Inner projections for a two-electron quantum dot

Two electrons in ℝ² have H = ½(p₁² + p₂² + r₁² + r₂²) + V in oscillator units, with V = 8/r at distance r. In effective atomic units that is ω = 1/64. E is the second level with relative angular momentum 2 (a singlet) and an unexcited centre of mass.

Bounds are rounded outwards (lower ones down, upper ones up). Gaps come from the printed numbers.

Write the state as f(r) times the free r² exp(−r²/4). On f, H = 4 + K + V, and means ⟨…⟩ have the weight r⁵ exp(−r²/2). Here Krᵏ = k rᵏ − k(k + 4) rᵏ⁻², so Kr = −5/r + r, Kr² = −12 + 2r² and Kr³ = −21r + 3r³. Its levels are 0, 2, 4, 6, 8, … ⟨Krᵏ⟩ = 0 and ⟨r⟩ = μ = (15/8)√(π/2) ≈ 2.349964 give ⟨r⁻¹⟩ = (1/5)μ, ⟨r²⟩ = 6, ⟨r³⟩ = 7μ, ⟨r⁴⟩ = 48, ⟨r⁵⟩ = 63μ, ⟨r⁶⟩ = 480 and ⟨r⁷⟩ = 693μ.

Schwarz's inequality gives V ≥ |g⟩⟨g|/⟨g²/V⟩ for any g. Choosing g = (K − ε)f makes this weaker repulsion solvable: it lifts as many of K's levels above ε as the quadratic form G = ⟨fg⟩ + ⟨g²/V⟩ has negative directions. Try f = 1 − (1/6)r², with Kf = 2 − (1/3)r² and 1/V = r/8:
⟨f²⟩ = ⟨1 − (1/3)r² + (1/36)r⁴⟩ = 1 − 2 + 4/3 = 1/3
⟨rf²⟩ = ⟨r − (1/3)r³ + (1/36)r⁵⟩ = μ − (7/3)μ + (7/4)μ = (5/12)μ.
So G ≈ 0.122394(ε − 2)² − 0.333333(ε − 2), negative from 2.000 to 4.723. K's next level is 4, so this proves only E − 4 ≥ 4.

At ε = 5.062, two of three levels must be lifted:
f = 1 + 1.74r − 1.6r² + 0.285r³
g = −8.7/r + 14.138 − 13.05288r + 4.8992r² − 0.58767r³
⟨fg⟩ ≈ −0.7092
⟨g²/V⟩ ≈ 0.4039;
f = 1 − 1.88r + 2.46r² − 0.634r³
g = 9.4/r − 34.582 + 20.95056r − 7.53252r² + 1.307308r³
⟨fg⟩ ≈ ⟨9.4/r − 52.254 + 109.08872r − 137.95089r² + 88.931811r³ − 34.270393r⁴ + 7.9915954r⁵ − 0.82883327r⁶⟩ ≈ −15.9622
⟨g²/V⟩ ≈ ⟨11.045/r − 81.2677 + 198.72316r − 198.82949r² + 123.06032r³ − 50.754959r⁴ + 13.939566r⁵ − 2.4618309r⁶ + 0.21363178r⁷⟩ ≈ 15.9589.
G ≈ [[−0.3053, 2.42×10⁻⁵], [2.42×10⁻⁵, −0.0033]] is negative definite, so E − 4 ≥ 5.062. Bazley's projection on 2, 3, 4, 8 and 16 of K's eigenfunctions gives 4.000, 5.06880, 5.06908, 5.06940 and 5.069559.

Building f from the first n of 1, r, r², …, with Rayleigh–Ritz in the same, encloses E − 4. Gaps are relative to V's shift of this level, about 3.07.
n | lower | upper | gap | time
3 | 3.99 | 5.27 | 42% | 10 ms
4 | 5.062 | 5.080 | 0.59% | 10 ms
6 | 5.0696032211 | 5.0696032267 | 1.8×10⁻⁷% | 20 ms
So 9.0696032211 ≤ E ≤ 9.0696032267.